Error bounds on the dipole moment μ_z of methanesulfonic acid

Methanesulfonic acid, CH₄O₃S, has the SMILES CS(=O)(=O)O, whose order numbers its heavy atoms. The conformer taken has these (x, y, z) in Å: C1 (0.37, −0.34, 1.01), S2 (0.11, −0.03, −0.70), O3 (0.15, −1.29, −1.41), O4 (0.93, 1.08, −1.13), O5 (−1.42, 0.49, −0.65), H on C1 (1.37, −0.76, 1.11), H on C1 (0.30, 0.59, 1.57), H on C1 (−0.37, −1.06, 1.36), H on O5 (−1.45, 1.33, −1.15). Ĥ is the Coulomb Hamiltonian of 8 electrons (42 more are frozen) in 8 orbitals: 22a² 23a² 24a² 25a² of Hartree–Fock (RHF) in cc-pVDZ, and the span of their 4 most occupied MP2 natural virtuals. Its rounded integrals define a finite-basis problem, not the continuum one. Energies are in mEh, with totals counted from E(RHF) = −662.234 Eh. The Fock levels are 22a −519 (42% on O4), 23a −496, 24a −481 (38% on O3), 25a −472 (51% on O3), 26a 533, 27a 676, 28a 740 and 29a 1040. Percentages are uncertified weights of orbitals on atoms and, below, of vectors in excitations i → a of the RHF determinant (only the largest are listed).

ψ is the lowest of 1764 ¹A states (in C₁), and A is the dipole moment μ_z, Σqz over all charges q, about the centre of nuclear charge (in D). Operators are projected on these states. Enclose ⟨A⟩ in ψ from the means E, a and standard deviations σ, Δ of Ĥ, A in trial states φ: the normalized Møller–Plesset wavefunctions through a given order. A sharp floor under the second level may be used. Bounds are rounded outwards. Widths are taken from the printed bounds; other table entries, intermediate steps and diagnostics use unrounded values.

As an exception, ratios quoted in the text come from the printed numbers. Bounds on sin θ and the margin after ± are rounded up, and the worst-case cos θ down.

The one-electron matrix of A has the rounded eigenvalues 0.06, 0.38, 1.55, 2.35, 2.53, 2.81, 3.66, 3.8, and the frozen electrons add −12.83. Filling the unrounded ones from either end with 4 pairs gives A₋ = −4.2 ≤ A ≤ A₊ = 12.8. Shell by shell, RHF gives −12.828 (frozen electrons) + 2×2.093 (22a) + 2×2.402 (23a) + 2×1.015 (24a) + 2×2.620 (25a) ≈ 3.43. The determinant's Δ² = 2×0.957² (24a → 26a) + 2×0.746² (25a → 28a) + 2×0.576² (23a → 29a) + 2×0.567² (23a → 28a) + 2×0.438² (22a → 26a) + 2×0.383² (22a → 27a) + … ≈ 2.37², and its σ² = 389² is 10% 23a 25a → 26a 27a, 5.7% 23a 24a → 26a 29a and 5.2% 22a 25a → 27a 28a. The second ¹A level (82% 25a → 26a), rounded down, is β = 560. A verified Cholesky factorization of Ĥ − β plus a rank-one term proves that only ψ lies below it (this step needs the whole matrix, and is not timed below).

Write ψ = φ cos θ + χ sin θ, with χ ⊥ φ. Any admixture of levels above β adds to the spread of φ's energy, so (Temple, Eckart) tan θ ≤ σ/(β − E), which for order 1 is 94.05/(560 + 68.4): at worst, sin θ = 0.1481 and cos θ = 0.9889. If B ⪰ 0 has mean b in φ, Cauchy–Schwarz gives ⟨B⟩ ≥ ⟨ψ|B|φ⟩²/b ≥ (b cos θ − Δ sin θ)²/b for a positive bracket (Weinhold). Here a = 3.44 and Δ = 2.163. For B = A + 4.2 the bracket is 7.64×0.9889 − 2.163×0.1481 = 7.23, so ⟨A⟩ ≥ −4.2 + 7.23²/7.64 ≈ 2.6. For B = 12.8 − A the bracket is 9.36×0.9889 − 2.163×0.1481 = 8.94, so ⟨A⟩ ≤ 12.8 − 8.94²/9.36 ≈ 4.3. Without Δ, the bound a ± (A₊ − A₋) sin θ = 3.44 ± 2.52 is 3.0 times as wide.

The same steps for each trial state, with the milliseconds taken to find it, give:
φ | dimension | ms | E | σ | a | Δ | sin θ ≤ | lower | upper
RHF | 1 | <0.1 | 0.0 | 389 | 3.43 | 2.37 | 0.571 | −1.1 | 8.6
order 1 | 153 | 3 | −68.4 | 94.0 | 3.44 | 2.16 | 0.149 | 2.6 | 4.3
order 2 | 1195 | 5 | −71.3 | 26.1 | 3.43 | 2.12 | 0.0413 | 3.24 | 3.62
order 3 | 1747 | 7 | −71.6 | 8.17 | 3.43 | 2.11 | 0.0130 | 3.37 | 3.49
order 4 | 1764 | 10 | −71.6 | 2.65 | 3.425 | 2.11 | 0.00419 | 3.407 | 3.444
order 6 | 1764 | 14 | −71.6 | 0.312 | 3.4252 | 2.11 | 0.000495 | 3.4231 | 3.4273
order 8 | 1764 | 19 | −71.6 | 0.0402 | 3.42514 | 2.11 | 6.36×10⁻⁵ | 3.42487 | 3.42542

The RHF value, 3.433614, is first excluded by order 6, and order 8 proves that correlation in this space lowers ⟨A⟩ by 0.00819 to 0.00875 D. ⟨A⟩ is positive, as order 1 is the first to prove. The width at order 8 is 6.5% of 0.00847, the distance from RHF's 3.43361 to the uncertified true 3.42514.

Diagonalization (uncertified) gives E₀ = −71.58 and ⟨A⟩ = 3.425137, and locates the slack. For some of the trial states, the table compares the bound on sin θ that an exact E₀ would allow with the true value, and then shows what the error χ is made of and how much it changes ⟨A⟩:
φ | E − E₀ | Eckart's √((E − E₀)/(β − E₀)) | true sin θ | χ | unsigned cosine of χ and (A − a)φ | linear term, sin 2θ ⟨χ, Aφ⟩ | ⟨A⟩ − a
order 1 | 3.2 | 0.072 | 0.038 | 53% doubles | 0.095 | −0.016 | −0.015
order 2 | 0.25 | 0.020 | 0.011 | 51% doubles | 0.053 | −0.0024 | −0.0024
order 3 | 0.026 | 0.0064 | 0.0036 | 52% doubles | 0.059 | −0.00090 | −0.00089
order 4 | 0.0029 | 0.0022 | 0.0012 | 59% doubles | 0.060 | −0.00031 | −0.00031
order 6 | 4.3×10⁻⁵ | 0.00027 | 0.00016 | 63% doubles | 0.077 | −5.1×10⁻⁵ | −5.1×10⁻⁵

At order 2, the bound on sin θ is 3.8 times the truth: it allows for an error only 632 above E₀, while the root-mean-square excitation is 2390. For order 2, (A − a)φ is 95% singles and χ mainly doubles, and taking the two as parallel overstates the linear term 19-fold.

With order 8's sin θ ≤ 6.36×10⁻⁵, other observables are bounded too:
observable | range | RHF | a | Δ | lower | upper
dipole moment μ_x, Σqx over all charges q, about the centre of nuclear charge (in D) | [−12.9, 9.3] | −1.1818 | −1.17774 | 2.36 | −1.17805 | −1.17744
dipole moment μ_y, Σqy over all charges q, about the centre of nuclear charge (in D) | [−26, 28.7] | 1.291 | 1.28319 | 3.60 | 1.28273 | 1.28365

Varying S2–O4 (moving its two sides rigidly), with new orbitals, order 8 gives:
S2–O4 | β − E | σ | sin θ ≤ | range | a | Δ | lower | upper
1.30 Å | 625 | 0.0336 | 5.38×10⁻⁵ | [−4.4, 15.9] | 3.06948 | 2.34 | 3.06923 | 3.06974
1.45 Å | 632 | 0.0402 | 6.36×10⁻⁵ | [−4.2, 12.8] | 3.42514 | 2.11 | 3.42487 | 3.42542
1.70 Å | 411 | 0.184 | 0.000449 | [−3.4, 10.3] | 3.8573 | 2.04 | 3.8554 | 3.8591
2.00 Å | 186 | 0.873 | 0.00471 | [−2, 10.1] | 3.952 | 2.33 | 3.929 | 3.974
2.30 Å | 122 | 2.62 | 0.0215 | [−1.5, 11] | 3.61 | 2.35 | 3.50 | 3.71

So ⟨A⟩ is higher at 2.00 Å than at any other value shown.